Moment hierarchy for the spin-2 Heisenberg model on the bond-decorated face-centred cubic lattice

Spins 2 sit on the infinite face-centred cubic lattice with an extra site on every bond. Its 3D cell has seven sites (A, B1 to B6), and B1(0,−1,−1) is B1 shifted by (0,−1,−1) cells. Each cell's twelve bonds are equivalent, with J = 1: A–B1, A–B1(0,−1,−1), A–B2, A–B2(0,−1,0), A–B3, A–B3(−1,0,−1), A–B4, A–B4(−1,1,0), A–B5, A–B5(0,0,1), A–B6, A–B6(1,0,0).
H = Σ J Sᵢ·Sⱼ counts each bond once, with ħ = 1. Bound the ground-state energy per site, e.

Bounds and proved ranges are rounded outwards (lower ends down, upper ends up). Gaps and percentages come from the printed numbers.

Let c be the mean of ⟨S·S⟩ over the bonds. Then e = (12/7)c. Squares give a first bound. Their four-spin terms cancel by S×S = iS, and an unbonded pair is given its extreme S·S.
Let S be A's spin, and L the sum over B1, B1(0,−1,−1), B2, B2(0,−1,0), B3, B3(−1,0,−1), B4, B4(−1,1,0), B5, B5(0,0,1), B6, B6(1,0,0). For U = −25S − 2L + iS×L and V = 50 + S·L,
  0 ≤ U†·U + V² = 6250 + 245S·L + 10L².
On average S·L = 12c and L² ≤ 600, so 2940c ≥ −12250.
Multiplying by 5831/10000000 gives e ≥ −7.14298 + R, with the remainder R = −0.00003 c (rounded away from zero). Since c ≤ 4, R ≥ −0.00012. So e ≥ −7.1431.

Any state bounds e from above. These repeat a unit along the given cell vectors, perhaps with commuting or disjoint gates on top, so that interval arithmetic can evaluate them on the infinite lattice.
optimized unit | repeated by | e ≤
seven unentangled spins | (1,0,0) (0,1,0) (0,0,1) | −6.8571
seven spins with 12 commuting gates exp(−iθSᶻSᶻ), one a bond, in local axes | (1,0,0) (0,1,0) (0,0,1) | −7.1064
one 6-site and one 1-site cluster | (1,0,0) (0,1,0) (0,0,1) | −6.9644
two 6-site and two 1-site clusters joined by two 2-site gates | (1,0,0) (1,−1,1) (0,1,1) | −6.9864

The matrix ⟨P†Q⟩ over any list of operators is positive semidefinite in every state. A ground state averaged over symmetries keeps its energy, so entries can be equated under translations and 48 point operations, and many vanish or coincide by spin symmetries and time reversal. Optimizing over the remaining entries, or moments, is a semidefinite program, whose dual certificate is verified in interval arithmetic. Lists are centred on A and B1, with 1 included, and reach is the sum of an operator's sites' distances from the centre, in bonds. For example, with A, B1, B2 as sites 0 to 2, the matrix's real part, summed over components, includes
P \ Q | S₀ | S₁ | S₂ | iS₀×S₁ | iS₀×S₂
S₀ | 6 | c | c | −c | −c
S₁ | c | 6 | ⟨S₁·S₂⟩ | c | 0
S₂ | c | ⟨S₁·S₂⟩ | 6 | 0 | c
iS₀×S₁ | −c | c | 0 | 36 − c − ⟨(S₀·S₁)²⟩ | 6⟨S₁·S₂⟩ − Re⟨(S₀·S₁)(S₀·S₂)⟩
iS₀×S₂ | −c | 0 | c | 6⟨S₁·S₂⟩ − Re⟨(S₀·S₁)(S₀·S₂)⟩ | 36 − c − ⟨(S₀·S₂)²⟩

rung | operators added (how many at each centre) | moments | e ≥ | relative gap to −7.1064 | seconds
1 | Sᵢ to reach 1 (13+3) | 6 | −10.2858 | 45% | <0.1
2 | Sᵢ to reach 4 (175+197) | 177 | −10.2858 | 45% | 0.9
3 | Sᵢ·Sⱼ on bonds to reach 5 (156+46) | 303 | −10.2858 | 45% | 1
4 | Sᵢ×Sⱼ on bonds to reach 3 (24+24) | 361 | −7.3683 | 3.7% | 2
5 | rank-2 SᵢSⱼ on bonds to reach 3 (24+24) | 361 | −7.3683 | 3.7% | 2
6 | products of spins two steps apart to reach 2 (234+69) | 900 | −7.1241 | 0.25% | 4
7 | Sᵢ×Sⱼ on bonds to reach 5 (156+46) | 1487 | −7.1241 | 0.25% | 13
Rank 2 is the symmetric traceless part of the tensor product, and pairs two steps apart get all three products. The levels of a twelve-arm star require 12c ≥ −50, but rungs 1, 2, 3, 4 and 5 have −72.001, −72.001, −72.001, −51.578 and −51.578. Rung 6 has −49.869.

Starting from rung 6's −7.1241, each group of operators is either dropped or extended by one shell, and the extensions' gains were used to choose rung 7:
operators | e ≥ if dropped | next reach (how many) | moments | e ≥ if extended
Sᵢ | −9.1640 | not run | – | –
Sᵢ·Sⱼ on bonds | −7.3596 | 7 (240+240) | 1381 | −7.1241
Sᵢ×Sⱼ on bonds | −7.3682 | 5 (156+46) | 1487 | −7.1241
rank-2 SᵢSⱼ on bonds | −7.1241 | 5 (156+46) | 1487 | −7.1241
products of spins two steps apart | −7.3683 | not run | – | –
Dropping Sᵢ costs most, 2.0399 or 11525% of that rung's gap. Adding Sᵢ×Sⱼ on bonds gained 2.9175 at first, but only 0.2441 of that is lost by dropping them now.

Rung 6 raises the −7.1431 worked out above to −7.1241, with a separate certificate that isn't printed. So −7.1241 ≤ e ≤ −7.1064, which is 0.2493 to 0.2670 below the unentangled state's −6.8571. Quantum Monte Carlo on 1512 sites at temperature 1/20 gives an uncertified −7.1234 ± 0.0017. Minimizing and maximizing a mean under rung 6 and e ≤ −7.1064 bounds it too.
symmetry-averaged mean | rung 7, uncertified | proved range
S·S on A–A(1,0,0) (2 steps) | 3.738 | 3.568 to 3.869
S·S on A–B1(0,−1,0) (3 steps) | −3.839 | −3.945 to −3.706
S·S on A–B1(1,0,0) (3 steps) | −3.836 | −3.946 to −3.682
S·S on A–A(1,1,1) (4 steps) | 3.720 | 3.380 to 3.962
S·S on A–A(1,1,0) (4 steps) | 3.719 | 3.444 to 3.911 (valid, but the solve stopped short)